Two protons and five neutrons in the 0g9/2 shell with a Gaussian force: bounds on the lowest I = 3/2, T = 3/2 level

Two protons and five neutrons occupy one j = 9/2 orbit, a finite basis of 20 states, as in the simplest model of ⁸⁷Mo on a ⁸⁰Zr core. In MeV,
H = −2 n₀ − 1.06 n₁ − 0.56 n₂ − 0.51 n₃ − 0.3 n₄ − 0.43 n₅ − 0.19 n₆ − 0.52 n₇ − 0.12 n₈ − 1.12 n₉,
where n_J counts the pairs of angular momentum J = 0, …, 9 (isospin 1 for even J, 0 for odd). The pair energies come, scaled and rounded, from an attraction ∝ exp(−r²/μ²) that acts only in even partial waves, with μ = 0.5 in units of the oscillator length. Bound E, the lowest of the 24 levels with total spin I = 3/2 and isospin T = 3/2.

Bounds are rounded outwards (lower ones down, upper ones up), and the certificate's collected terms down. Gaps and percentages come from the printed numbers.

⟨H⟩ depends only on the mean n_J ≥ 0, so minimizing it under any conditions that every state obeys bounds E from below. There are 7·6/2 = 21 pairs, so E ≥ 21·(−2) = −42. Written as a sum over pairs, T² fixes Y = n₀ + n₂ + n₄ + n₆ + n₈ at T(T + 1)/2 + 3·7·5/8 = 15. Likewise I² fixes X = 2 n₁ + 6 n₂ + 12 n₃ + 20 n₄ + 30 n₅ + 42 n₆ + 56 n₇ + 72 n₈ + 90 n₉ at I(I + 1) + 7·5·j(j + 1) = 15/4 + 3465/4 = 870. These sum rules give −28.11, at n₀ = 125/12, n₈ = 55/12 and n₉ = 6.

The square of the rank-k multipole operator (k = 2, …, 9) can't be negative. Recoupled into pairs, it is G_k = 7 + 2 Σ R_k(J) n_J ≥ 0, with R_k(J) = −10(−1)^J{9/2 9/2 J; 9/2 9/2 k} (a 6j symbol). The isovector one (k ≥ 1) is G′_k = 21 + 2 (Σ_(J even) − 3 Σ_(J odd)) R_k(J) n_J ≥ 0. The SO(5) quasi-spin Casimir gives n₀ = [(7 − v)(19 − v)/4 + t(t + 1) − 15/4]/10 at seniority v and reduced isospin t. State counting allows (v, t) = (3, 3/2), (3, 1/2), (5, 3/2), (5, 1/2) and (7, 3/2), with n₀ = 8/5, 13/10, 7/10, 2/5 and 0, so n₀ ≤ 8/5.

Of these 18 inequalities the minimum violates nine. Each step imposes the violated one that raises the bound most. Only the closest runners-up are named, and bounds come from the unrounded minima.
1. Imposing n₀ ≤ 8/5 gives E ≥ −15.76, at n₀ = 8/5, n₂ = 529/55, n₈ = 208/55 and n₉ = 6. In its place, G₅ (which was −16) would give −19.98, G₉ (which was −14) would give −20.11 and G₇ (which was −14) would give −21.70.
2. G₉ = 7 − (92378 n₀ − 75582 n₁ + 50388 n₂ − 27132 n₃ + 11628 n₄ − 3876 n₅ + 969 n₆ − 171 n₇ + 19 n₈ − n₉)/46189 is −6.69 there. Imposing G₉ ≥ 0 gives E ≥ −14.36, at n₀ = 8/5, n₁ ≈ 2.166, n₂ ≈ 6.730, n₈ ≈ 6.670 and n₉ ≈ 3.834. In its place, G′₁ (which was −25) would give −14.62, G′₃ (which was −3.2) would give −15.43 and G₃ (which was −3.1) would give −15.44.
3. G₃ = 7 − (6006 n₀ + 4550 n₁ + 2093 n₂ − 555 n₃ − 2429 n₄ − 2709 n₅ − 1120 n₆ + 1568 n₇ + 2940 n₈ − 1764 n₉)/3003 is −8.45 there. Imposing G₃ ≥ 0 gives E ≥ −14.20, at n₀ = 8/5, n₁ ≈ 1.36, n₂ ≈ 5.42, n₆ ≈ 5.27, n₈ ≈ 2.72 and n₉ ≈ 4.64. In its place, G′₉ (which was −0.18) would give −14.36.
4. G′₁ = 21 − (198 n₀ − 570 n₁ + 174 n₂ − 450 n₃ + 118 n₄ − 234 n₅ + 30 n₆ + 78 n₇ − 90 n₈ + 486 n₉)/99 is −5.8 there. Imposing G′₁ ≥ 0 gives E ≥ −13.83, at n₀ = 8/5, n₁ ≈ 1.766, n₂ ≈ 4.492, n₆ ≈ 6.096, n₈ ≈ 2.812 and n₉ ≈ 4.234.
5. G′₂ = 21 + (66 n₀ − 174 n₁ + 43 n₂ − 69 n₃ + n₄ + 57 n₅ − 32 n₆ + 96 n₇ − 12 n₈ − 108 n₉)/33 is −0.049 there. Imposing G′₂ ≥ 0 gives E ≥ −13.83, at n₀ = 8/5, n₁ ≈ 1.77, n₂ ≈ 4.48, n₄ ≈ 0.0592, n₆ ≈ 6.02, n₈ ≈ 2.84 and n₉ ≈ 4.23.
Now all 18 hold, and G₉ is no longer tight. For a certificate, subtract the conditions with rounded multipliers, collect terms, and give all 21 pairs the lowest coefficient:
H ≥ H − 1.2585 (8/5 − n₀) − 0.1067 G₃ − 0.06419 G′₁ − 0.00042308 G′₂ − 0.87416 (Y − 15) − 0.0045398 (X − 870)
≥ 12.9446 − 1.2748 n₀ − 1.2748 n₁ − 1.2748 n₂ − 0.8751 n₃ − 1.2748 n₄ − 0.8150 n₅ − 1.2748 n₆ − 0.6692 n₇ − 1.2748 n₈ − 1.2748 n₉
≥ 12.9446 − 21·1.2748 ≥ −13.83.
Leaving out one group at a time, the linear program falls to −15.18 without seniority, to −14.62 without the odd-rank G_k and to −14.20 without the G′_k, and can spare the even-rank G_k.

Trial states in this sector bound E from above. One of greatest G₂, with n_J ≈ 0.55, 0.64, 3.86, 0.93, 3.05, 0.77, 3.02, 0.91, 4.52, 2.74, gives E ≤ −10.33. The best I = 3/2, T = 3/2 vector in 697 determinants (0.1 s), with n_J ≈ 1.48, 0.55, 1.84, 0.56, 2.40, 0.99, 6.45, 1.51, 2.82, 2.38, gives E ≤ −11.03. The best vector's excess of 2.80 MeV over −13.83 comes from the certificate's terms (multiplier times value in the unrounded state), led by 0.6056·1.51 for n₇ (33%), 0.1067·5.12 for G₃ (20%), 0.06419·7.70 for G′₁ (18%), 0.4598·0.995 for n₅ (16%) and 0.3997·0.561 for n₃ (8%).

For O of the form a†a†a† (T1) or a†a†a (T2), the three-body terms of O†O + OO† ≥ 0 cancel, which leaves 49 matrix conditions on the n_J, of size ≤ 10. Step 5 violates 18, above all T2 at rank 15/2 and isospin 1/2. That one implies 16 n₀ − 26 n₁ − 49 n₂ + 15 n₃ + 77 n₄ + 44 n₅ − 8 n₆ + 22 n₇ − 5 n₈ + 32 n₉ ≥ 0, where step 5 has −162, and this cut alone gives −13.83. With all 49, a minimum (uncertified) has n_J ≈ 1.60, 1.23, 3.30, 0.64, 3.15, 0.38, 2.16, 0.23, 4.79, 3.52.
conditions | E ≥ | gap | time
sum rules | −28.11 | 657% | <1 ms
linear program | −13.83 | 108% | 2 ms
+ T1 | −13.83 | 108% | 30 ms
+ T2 | −12.84 | 70% | 80 ms
Gaps to the upper bound are shares of the 2.60 MeV of binding below −8.43, the mean energy of all T = 3/2 states. So −12.84 ≤ E ≤ −11.03 MeV, with the lower bound from the T2 row, whose own certificate isn't printed.

Nearby spins have these numbers of levels, two lower bounds and upper bound.
I | levels | linear program | + T1, T2 | E ≤
1/2 | 13 | −13.47 | −12.48 | −10.91
3/2 | 24 | −13.83 | −12.84 | −11.03
5/2 | 35 | −13.81 | −12.82 | −11.48
7/2 | 43 | −13.78 | −12.78 | −11.74
9/2 | 49 | −14.74 | −13.41 | −12.42
11/2 | 52 | −13.69 | −12.68 | −11.35
13/2 | 54 | −13.63 | −12.61 | −11.47
15/2 | 51 | −13.56 | −12.53 | −11.00
The lowest T = 3/2 level lies at or below −12.42. Run on all 21 possible spins, listed or not, the linear program leaves I ≤ 25/2 for it, the least bound among the rest being −11.83 at I = 27/2. Adding T1 and T2 leaves I ≤ 17/2, the least bound among the rest being −12.19 at I = 21/2.